The saturation field of a Heisenberg magnet on an infinite decorated chain of three sites per cell

Site i has spin sᵢ and spin vector Sᵢ (ħ = 1). H is the sum of h over all shifts of the site numbers by multiples of 3. When −BΣᵢ Sᵢᶻ is added, the fully polarized state is a ground state exactly when B ≥ B*. Enclose B* for
  (a) h = 3S₁·S₂ + 3S₁·S₃ + 2S₂·S₃ + 2S₂·S₅ + S₃·S₄ + S₃·S₆, with all spins 3/2
  (b) h = S₁·S₂ + S₁·S₃ + 3S₂·S₃ + 2S₂·S₅ + 2S₃·S₄ + 3S₃·S₆, with all spins 1/2
  (c) h = S₁·S₂ + S₁·S₃ + S₂·S₃ + S₂·S₅ + 4S₃·S₄ + 4S₃·S₆, with all spins 1/2
  (d) h = S₁·S₂ + S₁·S₃ + 2S₂·S₃ + 2S₂·S₅ + 2S₃·S₄ + S₃·S₆, with spin 1/2 on sites 1 and 3; 1 on site 2

Bounds are rounded outwards (lower ones down, upper ones up). Percentages come from the rounded numbers as printed.

(a) Put nᵢ = sᵢ − Sᵢᶻ ≥ 0 and let J be the couplings. Counted from the polarized state, the energy is Σ Jnᵢnⱼ + Σ (B − Σⱼ Jsⱼ)nᵢ plus the transverse exchange. With |A|² = A†A, that exchange is the cross part of W/2, where
  W = (5/14)|3S₁⁺ + S₂⁺|² + 2|S₂⁺ + S₅⁺|² + |S₃⁺ + S₄⁺|² + |S₃⁺ + S₆⁺|² + (1/2)|S₁⁺ + S₂⁺ + 2S₃⁺|² + (3/7)|2S₁⁺ + S₂⁺ + S₃⁺|² + (2/7)|2S₁⁺ + S₂⁺ + 2S₃⁺|² + translates.
The rest of W is Σ κᵢSᵢ⁻Sᵢ⁺, and Sᵢ⁻Sᵢ⁺ = nᵢ(2sᵢ + 1 − nᵢ) ≤ 2sᵢnᵢ. Both W and Σ Jnᵢnⱼ are nonnegative and can be dropped. So no number of flips lowers the energy once B ≥ Σⱼ Jsⱼ + κᵢsᵢ at every site:
site | Σⱼ Jsⱼ | κᵢ | field
1 | 21/2 | 45/14 + 1 + 1/2 + 12/7 + 8/7 = 53/7 | 153/7
2 | 27/2 | 5/14 + 2 + 2 + 1/2 + 3/7 + 2/7 = 39/7 | 153/7
3 | 12 | 1 + 1 + 1 + 2 + 3/7 + 8/7 = 46/7 | 153/7
So B* ≤ 153/7.

One magnon, made by Σ uᵢSᵢ⁻, lowers the energy if B < Σ Jsᵢsⱼ(uᵢ − uⱼ)²/Σ sᵢuᵢ². With u = (−1, 3, −1), changing sign from cell to cell,
  B* ≥ [(45/4)·4² + (9/2)·6² + (9/2)·2²]/[3·1² + (3/2)·3²] = 240/11 ≥ 21.8181.

Hence 21.8181 ≤ B* ≤ 21.8572, a gap of 0.18% of the lower bound.

(b) Now
  W = (1/4)|4S₁⁺ + S₂⁺|² + (6/7)|2S₂⁺ + S₃⁺|² + (3/7)|3S₂⁺ + S₃⁺|² + 2|S₂⁺ + S₅⁺|² + (1/4)|S₃⁺ + 4S₄⁺|² + 2|S₃⁺ + S₆⁺|² + |S₃⁺ + S₄⁺ + S₆⁺|² + translates.
It is enough that B reach these fields:
site | Σⱼ Jsⱼ | κᵢ | field
1 | 2 | 4 + 4 + 1 = 9 | 13/2
2 | 4 | 1/4 + 24/7 + 27/7 + 2 + 2 = 323/28 | 547/56
3 | 6 | 6/7 + 3/7 + 1/4 + 2 + 2 + 1 + 1 = 211/28 | 547/56
So B* ≤ 547/56.

With u = (1, −3, 7), changing sign from cell to cell,
  B* ≥ [(1/4)·4² + (3/4)·6² + (3/4)·10² + (1/2)·8² + (3/4)·14²]/[(1/2)·1² + (1/2)·3² + (1/2)·7²] = 570/59 ≥ 9.6610.

Hence 9.6610 ≤ B* ≤ 9.7679, a gap of 1.1% of the lower bound.

(c) Now
  W = |S₁⁺ + S₂⁺|² + (1/4)|4S₂⁺ + S₃⁺|² + |S₂⁺ + S₅⁺|² + (3/4)|S₃⁺ + 4S₄⁺|² + 3|S₃⁺ + S₆⁺|² + |S₃⁺ + S₄⁺ + S₆⁺|² + translates.
It is enough that B reach these fields:
site | Σⱼ Jsⱼ | κᵢ | field
1 | 3 | 1 + 12 + 1 = 14 | 10
2 | 2 | 1 + 4 + 1 + 1 = 7 | 11/2
3 | 7 | 1/4 + 3/4 + 3 + 3 + 1 + 1 = 9 | 23/2
So B* ≤ 23/2.

With u = (1, 0, 5), changing sign from cell to cell,
  B* ≥ [(1/4)·1² + (1/4)·4² + (1/4)·5² + 6² + 10²]/[(1/2)·1² + (1/2)·5²] = 293/26 ≥ 11.2692.

Hence 11.2692 ≤ B* ≤ 11.5, a gap of 2.0% of the lower bound.

(d) Now
  W = (1/6)|4S₁⁺ + S₂⁺|² + (5/12)|S₂⁺ + 4S₃⁺|² + 2|S₂⁺ + S₅⁺|² + (13/9)|S₃⁺ + S₄⁺|² + (5/18)|S₃⁺ + 2S₄⁺|² + |S₃⁺ + S₆⁺|² + (1/9)|3S₁⁺ + S₂⁺ + 3S₃⁺|² + translates.
It is enough that B reach these fields:
site | Σⱼ Jsⱼ | κᵢ | field
1 | 5/2 | 8/3 + 13/9 + 10/9 + 1 = 56/9 | 101/18
2 | 11/2 | 1/6 + 5/12 + 2 + 2 + 1/9 = 169/36 | 367/36
3 | 9/2 | 20/3 + 13/9 + 5/18 + 1 + 1 + 1 = 205/18 | 367/36
So B* ≤ 367/36.

With u = (−1, 5, −2), changing sign from cell to cell,
  B* ≥ [(1/2)·6² + (1/4)·1² + 7² + 2·10² + (1/2)·3² + (1/4)·4²]/[(1/2)·1² + 5² + (1/2)·2²] = 1103/110 ≥ 10.0272.

Hence 10.0272 ≤ B* ≤ 10.1945, a gap of 1.7% of the lower bound.